A ground-state bootstrap for a spin-½ chain with XXX, XXZ and Z terms

Each site n ∈ ℤ has a spin ½, with Pauli matrices Xₙ, Yₙ, Zₙ, and

H = Σₙ [XₙXₙ₊₁Xₙ₊₂ + 2 XₙXₙ₊₁Zₙ₊₂ − 0.25 Zₙ].

Without a trial state, bound ⟨XₙXₙ₊₂⟩ and the energy per site, e, in every translation-invariant ground state.

Bounds are rounded outwards (lower ones down, upper ones up). Widths and percentages come from the printed bounds.

A ground state is stationary and no local operator A can lower its energy, so ⟨[H, A]⟩ = 0 and ⟨A†[H, A]⟩ ≥ 0. Here

[H, Xₙ] = 2i(−0.25Yₙ + 2Xₙ₋₂Xₙ₋₁Yₙ),
[H, Yₙ] = 2i(0.25Xₙ − 2Xₙ₋₂Xₙ₋₁Xₙ + Xₙ₋₂Xₙ₋₁Zₙ + Xₙ₋₁ZₙXₙ₊₁ + 2Xₙ₋₁ZₙZₙ₊₁ + ZₙXₙ₊₁Xₙ₊₂ + 2ZₙXₙ₊₁Zₙ₊₂),
[H, Zₙ] = 2i(−Xₙ₋₂Xₙ₋₁Yₙ − Xₙ₋₁YₙXₙ₊₁ − 2Xₙ₋₁YₙZₙ₊₁ − YₙXₙ₊₁Xₙ₊₂ − 2YₙXₙ₊₁Zₙ₊₂).

A semidefinite program over locally translation-invariant density matrices on four spins gives only ⟨XₙXₙ₊₂⟩ ≥ −1. Each line adds one equation, or the real part of one inequality, rescaled and with its strings translated to the origin. It was picked for its gain and brevity, from up to 12 violated ones tried at that step. Its value at the previous optimum and the program's new bound follow.
- A = Y₁Z₂ + Z₁Y₂ − 2iZ₁Z₂: ⟨Z₁ − 16X₁X₂ − 16X₁Z₂ − 16X₁Z₃ − 24X₁X₂X₃ − 48X₁X₂Z₃ − 4X₁X₂X₄ − 4X₁X₃X₄ − 8X₁X₃Z₄ − 16X₁X₂X₃X₄ − 16X₁X₂X₃Z₄⟩ ≥ 0 (was −16.00), and now ⟨XₙXₙ₊₂⟩ ≥ −0.959.
- A = Y₁X₂: ⟨X₁X₂ + 4X₁Z₂ − Y₁Y₂ + 4Z₁X₃ + 8Z₁Z₃ − 8X₁X₂X₃X₄ + 4X₁X₂Z₃X₄⟩ = 0 (was −15.06), and now ⟨XₙXₙ₊₂⟩ ≥ −0.899.
- A = X₁ − Z₁X₂: ⟨2Z₁ + X₁X₂ − 4X₁Z₂ + Y₁Y₂ − 4Z₁X₃ − 8Z₁Z₃ − 12X₁X₂X₃ − 16X₁X₂Z₃ − 8X₁X₂X₃X₄ − 4X₁X₂Z₃X₄⟩ ≥ 0 (was −8.89), and now ⟨XₙXₙ₊₂⟩ ≥ −0.762.
- A = X₁Y₂: ⟨X₁X₂ − Y₁Y₂ + 4Z₁X₂ + 8Z₁Z₂ − 8X₁X₃ + 4X₁Z₃ + 8X₁X₂Y₃Y₄ + 4X₁Z₂X₃X₄ + 8X₁Z₂X₃Z₄⟩ = 0 (was 2.00), and now ⟨XₙXₙ₊₂⟩ ≥ −0.753.

Starting afresh from ⟨XₙXₙ₊₂⟩ ≤ 1:
- A = Y₁X₂: ⟨X₁X₂ + 4X₁Z₂ − Y₁Y₂ + 4Z₁X₃ + 8Z₁Z₃ − 8X₁X₂X₃X₄ + 4X₁X₂Z₃X₄⟩ = 0 (was −8.00), and still ⟨XₙXₙ₊₂⟩ ≤ 1.
- A = Z₂ + X₁Z₂: ⟨Z₁ − 8X₁X₂ − 16X₁Z₂ − 8X₁X₃ − 24X₁X₂X₃ − 40X₁X₂Z₃ − 8X₁X₂X₃X₄ − 16X₁X₂X₃Z₄⟩ ≥ 0 (was −16.98), and now ⟨XₙXₙ₊₂⟩ ≤ 0.920.
- A = 2X₁ − Z₁X₂: ⟨5Z₁ + 2X₁X₂ − 8X₁Z₂ + 2Y₁Y₂ − 8Z₁X₃ − 16Z₁Z₃ − 12X₁X₂X₃ − 40X₁X₂Z₃ − 16X₁X₂X₃X₄ − 8X₁X₂Z₃X₄⟩ ≥ 0 (was −12.09), and now ⟨XₙXₙ₊₂⟩ ≤ 0.874.
- A = X₁ − iZ₁Y₂ − Z₁Z₂: ⟨2Z₁ − 8X₁X₂ − 23X₁Z₂ − 16X₁X₂X₃ − 32X₁X₂Z₃ − 8X₁X₂X₃X₄ − 8X₁X₂X₃Z₄ − 4X₁X₂Z₃Z₄ + 4Y₁Y₂X₃X₄ + 8Y₁Y₂X₃Z₄⟩ ≥ 0 (was −1.05), and now ⟨XₙXₙ₊₂⟩ ≤ 0.870.

Starting afresh from e ≤ 1.709:
- A = 3X₁Y₂ + iY₁Y₂: ⟨10Z₁ + 24X₁X₂ − 3Z₁Z₂ − 58X₁X₂X₃ − 152X₁X₂Z₃ + 12Z₁X₂X₃X₄ + 24Z₁X₂X₃Z₄⟩ ≥ 3 (was −124.06), and now e ≤ 0.564.
- A = Z₁ + 2iY₁X₂ + Z₁X₂: ⟨32X₁ + 23Z₁ + 40X₁X₂ + 28X₁Z₂ + 24X₁X₃ + 16X₁Z₃ + 72X₁X₂X₃ + 88X₁X₂Z₃ + 16X₁X₂X₄ + 8X₁X₂X₃X₄⟩ ≤ 0 (was 137.42), and now e ≤ 0.333.
- A = Z₂ + Z₁Z₂: ⟨5X₁X₂X₃ + 8X₁X₂Z₃ + 2Z₁X₂X₃X₄ + 4Z₁X₂X₃Z₄⟩ ≤ 0 (was 5.27), and now e ≤ 0.169.

The state may be averaged over complex conjugation and over the Pauli strings that commute with H, which settles many equations. With the remaining ones that fit the window (for single strings A within it), and the inequalities of all A on k adjacent spins, the bounds are as follows. Widths are those of e, relative to the estimate |e| ≈ 1.5253 from the trial state below.

spins | k | equations | ⟨XₙXₙ₊₂⟩ | e | width / |e| | time
3 | 1 | 1 | −0.984 to 0.985 | −2.244 to 0.066 | 151% | 0.04 s
4 | 2 | 5 | −0.682 to 0.859 | −1.709 to −0.185 | 99.9% | 0.08 s
5 | 3 | 22 | −0.448 to 0.838 | −1.556 to −0.951 | 40% | 1 s
6 | 3 | 92 | −0.404 to 0.830 | −1.556 to −0.960 | 39% | 23 s

A matrix-product state of bond dimension 32 has ⟨XₙXₙ₊₂⟩ = −0.2971 and proves e ≤ −1.5253. On five spins:

conditions | ⟨XₙXₙ₊₂⟩
equations only | −0.741 to 0.846
equations, k = 1 | −0.733 to 0.842
equations, k = 2 | −0.641 to 0.840
equations, k = 3 | −0.448 to 0.838
e ≤ −1.5253 only | −0.334 to 0.065
equations, k = 3, e ≤ −1.5253 | −0.315 to 0.044

The interval from commutators, of width 1.286, is 3.2 times wider than the one from the trial energy, of width 0.399. On five spins positivity alone gives e ≥ −1.556, and commutators add nothing to these digits. Without a trial state, the best bounds are −0.404 ≤ ⟨XₙXₙ₊₂⟩ ≤ 0.830 and −1.556 ≤ e ≤ −0.960. They come from the first table's row for six spins. The programs' certificates are not printed.